Bounds on the lowest ²Σ⁺ and ⁴Σ⁺ levels of HeH₃²⁺ (line with spacings R, 2R and R, R = 1.5 bohr)

Three electrons move in the continuum around fixed nuclei: He, H(1), H(2) and H(3) lie on a line in that order, with spacings R, 2R and R, where R = 1.5. In atomic units Ĥ = h₁ + h₂ + h₃ + 1/r₁₂ + 1/r₁₃ + 1/r₂₃, with h = −∇²/2 − 2/r_He − 1/r_H(1) − 1/r_H(2) − 1/r_H(3). Energies omit the nuclear repulsion, 1/1.5 + 2/1.5 + 1/3 + 1/4.5 + 2/4.5 + 2/6 ≈ 3.333. The point group is C∞v, of whose rotations about the z axis only multiples of 45° are used to sort the states. In each of the sectors ²Σ⁺ (totally symmetric) and ⁴Σ⁺, the levels are E₀ ≤ E₁ ≤ …, with each multiplet counted once. Enclose E₀.

Bounds are rounded outwards (lower ones and ρ down, upper ones up). Percentage gaps come from the printed numbers.

The simplest bound unites the centres. With the hydrogen-like g_A = −∇²/2 − 5/r_A, h = (2/5)g_He + (1/5)g_H(1) + (1/5)g_H(2) + (1/5)g_H(3), so dropping the repulsion and filling each g's shells gives at least −28.125 for doublets (1s² 2s) and −18.75 for quartets (1s 2s 2p). The states of h below −0.63 are counted by the eigenvalues above 1 of its Birman–Schwinger kernel. Expanding that in 2024 Sturmians, with a bound on the rest, shows that eigenvalue number 25 is at most 0.972, so there are only 24: 10×σ + 5×π + 2×δ. Gaussian orbitals |i⟩ approximate those, and 3×π + 4×σ more allow for correlation. Bounds on their residuals prove h ≥ Σ eᵢ|i⟩⟨i| − 0.63(1 − P), where P projects on all 34. These are the main ones used below, with their radius about the centre of charge, their mean inverse distance from each kind of centre (which shows where they sit) and their e:

orbital | √⟨r²⟩ | ⟨1/r_He⟩ | ⟨1/r_H(1)⟩ | ⟨1/r_H(2)⟩ | ⟨1/r_H(3)⟩ | e
1σ | 2.39 | 1.93 | 0.77 | 0.23 | 0.17 | −3.1001
2σ | 2.22 | 0.47 | 0.72 | 0.73 | 0.50 | −1.9921
3σ | 2.54 | 0.51 | 0.75 | 0.71 | 0.61 | −1.8629
1π | 2.67 | 0.57 | 0.55 | 0.26 | 0.19 | −1.3868
4σ | 3.2 | 0.31 | 0.43 | 0.57 | 0.72 | −1.3028
5σ | 3.7 | 0.52 | 0.38 | 0.28 | 0.24 | −1.1685
1δ | 3.7 | 0.30 | 0.33 | 0.25 | 0.20 | −0.8709

Without repulsion a configuration has its bare energy, the sum of its e. Bazley's projection restores part of the repulsion: by Cauchy–Schwarz, 1/r₁₂ is at least the operator that is (Q r₁₂ Q)⁻¹ on a set Q of orbital pairs and 0 elsewhere. One use of it is to split Ĥ into pairs, as half the sum of hᵢ + hⱼ + 2/rᵢⱼ. Each term is then above −4.617 (³Σ⁺) as a triplet and −4.619 (¹Σ⁺) as a singlet. That gives (3/4)(−4.617 − 4.619) ≥ −6.927 for doublets, which have on average 3/2 pairs of each kind, and (3/2)(−4.617) ≥ −6.926 for quartets, whose three pairs are all triplets. With the three projected repulsions kept together, a state with an electron outside P is only known to lie above the other two electrons' bound plus that electron's −0.63. That is a ceiling on the bounds, at −5.210 − 0.63 = −5.840 for doublets and −4.830 − 0.63 = −5.460 for quartets. With all pairs in Q, the sectors with the lowest bounds are:

sector | lowest configuration | bare | configurations | E₀ ≥
²Σ⁺ | (1σ)² 2σ | −3.1001 − 3.1001 − 1.9921 = −8.1923 | 1990 | −6.713
²Π | (1σ)² 1π | −3.1001 − 3.1001 − 1.3868 = −7.5870 | 2592 | −5.898
²Δ | (1σ)² 1δ | −3.1001 − 3.1001 − 0.8709 = −7.0711 | 1554 | ceiling
²Σ⁻ | 1σ (1π)² | −3.1001 − 1.3868 − 1.3868 = −5.8737 | 1080 | ceiling
⁴Σ⁺ | 1σ 2σ 3σ | −3.1001 − 1.9921 − 1.8629 = −6.9551 | 826 | −5.946
⁴Π | 1σ 2σ 1π | −3.1001 − 1.9921 − 1.3868 = −6.4790 | 1208 | −5.528
⁴Δ | 1σ 2σ 1δ | −3.1001 − 1.9921 − 0.8709 = −5.9631 | 704 | ceiling
⁴Σ⁻ | 1σ (1π)² | −3.1001 − 1.3868 − 1.3868 = −5.8737 | 602 | ceiling

The next bare energies in ²Σ⁺ are (1σ)² 3σ at −8.0631, (1σ)² 4σ at −7.5030 and (1σ)² 5σ at −7.3687. The next bare energies in ⁴Σ⁺ are 1σ 2σ 4σ at −6.3950, 1σ 3σ 4σ at −6.2658 and 1σ 2σ 5σ at −6.2607. With Q limited to pairs of the lowest orbitals (120 s in all), the ceiling and the first two levels' bounds are:

orbitals | ²Σ⁺ ceiling | E₀ ≥ | E₁ ≥ | ⁴Σ⁺ ceiling | E₀ ≥ | E₁ ≥
2 | −5.939 | −7.172 | −6.826 | −5.594 | −6.663 | −6.266
3 | −5.928 | −6.807 | −6.601 | −5.464 | −6.136 | −6.009
5 | −5.925 | −6.804 | −6.598 | −5.464 | −6.136 | −6.009
7 | −5.909 | −6.785 | −6.256 | −5.461 | −5.981 | −5.792
11 | −5.903 | −6.779 | −6.247 | −5.461 | −5.973 | −5.564
18 | −5.900 | −6.775 | −6.241 | −5.460 | −5.967 | −5.504
24 | −5.896 | −6.771 | −6.236 | −5.460 | −5.965 | −5.500
29 | −5.876 | −6.750 | −6.212 | −5.460 | −5.957 | −5.494
34 | −5.840 | −6.713 | −6.170 | −5.460 | −5.946 | −5.484

For a normalized ψ of K symmetrized correlated Gaussians, λ = ⟨Ĥ⟩ is an upper bound and r = (Ĥ − λ)ψ is the residual. If λ < ρ ≤ E₁, then (Ĥ − E₀)(Ĥ − ρ) ≥ 0, which gives Temple's E₀ ≥ λ − ‖r‖²/(ρ − λ). Even with half its kinetic energy, h is certified to stay above −6.1. So with T the electrons' kinetic energy and any s > 0, Ĥ + c ≥ (T + s)/2 for c = 18.3 + s/2. Dividing the product by Ĥ + c discounts the residual's short wavelengths, and gives the weighted bound E₀ ≥ λ − μ(ρ + c)/(ρ − λ) for a certified μ ≥ 2⟨r|(T + s)⁻¹|r⟩. Both norms are rounded up far enough to cover the rounding of λ.

²Σ⁺ has ρ = −6.17, s = 5 and c = 20.8:

K | λ | ‖r‖² | μ | Temple's bound | weighted bound | seconds
4 | −6.488 | 6.92 | 0.202 | −28.3 | −15.782 | 0.1
8 | −6.582 | 4.66 | 0.0867 | −17.9 | −9.661 | 0.2
16 | −6.620 | 2.86 | 0.0304 | −12.98 | −7.609 | 0.7
32 | −6.635 | 1.95 | 0.0120 | −10.83 | −7.013 | 2.0
64 | −6.640 | 1.24 | 0.00354 | −9.28 | −6.751 | 7.5
128 | −6.6417 | 0.570 | 0.000843 | −7.86 | −6.6679 | 26
256 | −6.64208 | 0.294 | 0.000198 | −7.265 | −6.64822 | 110

In the last row ρ − λ = 0.47208, so the weighted bound subtracts 0.000198·14.63/0.47208 ≤ 0.00614.

⁴Σ⁺ has ρ = −5.484, s = 5 and c = 20.8:

K | λ | ‖r‖² | μ | Temple's bound | weighted bound | seconds
4 | −5.765 | 4.55 | 0.143 | −22.0 | −13.560 | 0.1
8 | −5.862 | 4.10 | 0.0856 | −16.8 | −9.331 | 0.3
16 | −5.898 | 2.94 | 0.0437 | −13.00 | −7.515 | 0.7
32 | −5.920 | 1.94 | 0.0163 | −10.37 | −6.493 | 2.8
64 | −5.927 | 1.05 | 0.00521 | −8.30 | −6.108 | 8.0
128 | −5.9302 | 0.632 | 0.00129 | −7.35 | −5.9745 | 31
256 | −5.9307 | 0.309 | 0.000318 | −6.623 | −5.9417 | 93

In the last row ρ − λ = 0.4467, so the weighted bound subtracts 0.000318·15.316/0.4467 ≤ 0.0110.

Here are the lower bounds together. In brackets is each one's gap to the best upper bound, relative to the ionization energy (the ion's ground energy, from a separate trial function, less this level's upper bound: −5.145 + 6.642 = 1.497 for ²Σ⁺) and the mean electron repulsion (0.979 for ⁴Σ⁺).

method | ²Σ⁺ | ⁴Σ⁺
united centres | −28.125 (1435%) | −18.75 (1309%)
bare | −8.1923 (104%) | −6.9551 (105%)
pairs | −6.927 (19%) | −6.926 (102%)
Bazley, 34 orbitals | −6.713 (4.7%) | −5.946 (1.6%)
Temple | −7.265 (42%) | −6.623 (71%)
weighted | −6.64822 (0.41%) | −5.9417 (1.1%)
E₀ ∈ | [−6.64822, −6.64208] | [−5.9417, −5.9307]

⁴Σ⁺ − ²Σ⁺ is in [0.70038, 0.71752], and the first row whose bound on ⁴Σ⁺ proves that order is "Bazley, 34 orbitals". Adding at least 3.333 for the centres puts ²Σ⁺ above −3.316, at least 0.031 above separated ground-state He + H + H⁺ + H⁺ (at most −(2 − 5/16)² − 1/2 ≤ −3.347, by a screened 1s² trial function). Adding at least 3.333 for the centres puts ⁴Σ⁺ above −2.609, at least 0.391 above separated ground-state He⁺ + H + H + H⁺ (−2 − 1/2 − 1/2 = −3). The lowest doublet is ²Σ⁺, as the same methods give ²Π ≥ −5.898 and at least −5.840 in every other sector. The lowest quartet is ⁴Σ⁺, as the same methods give ⁴Π ≥ −5.528 and at least −5.460 in every other sector. The last trial functions have these means, which are not bounds (Σ runs over the electrons or their pairs, and equivalent centres are averaged):

state | kinetic energy | r₁₂ | Σ1/rᵢⱼ | Σ1/r_He | Σ1/r_H(1) | Σ1/r_H(2) | Σ1/r_H(3)
²Σ⁺ | 3.670 | 3.79 | 1.352 | 3.478 | 1.903 | 1.524 | 1.282
⁴Σ⁺ | 3.735 | 3.86 | 0.979 | 2.785 | 2.074 | 1.597 | 1.403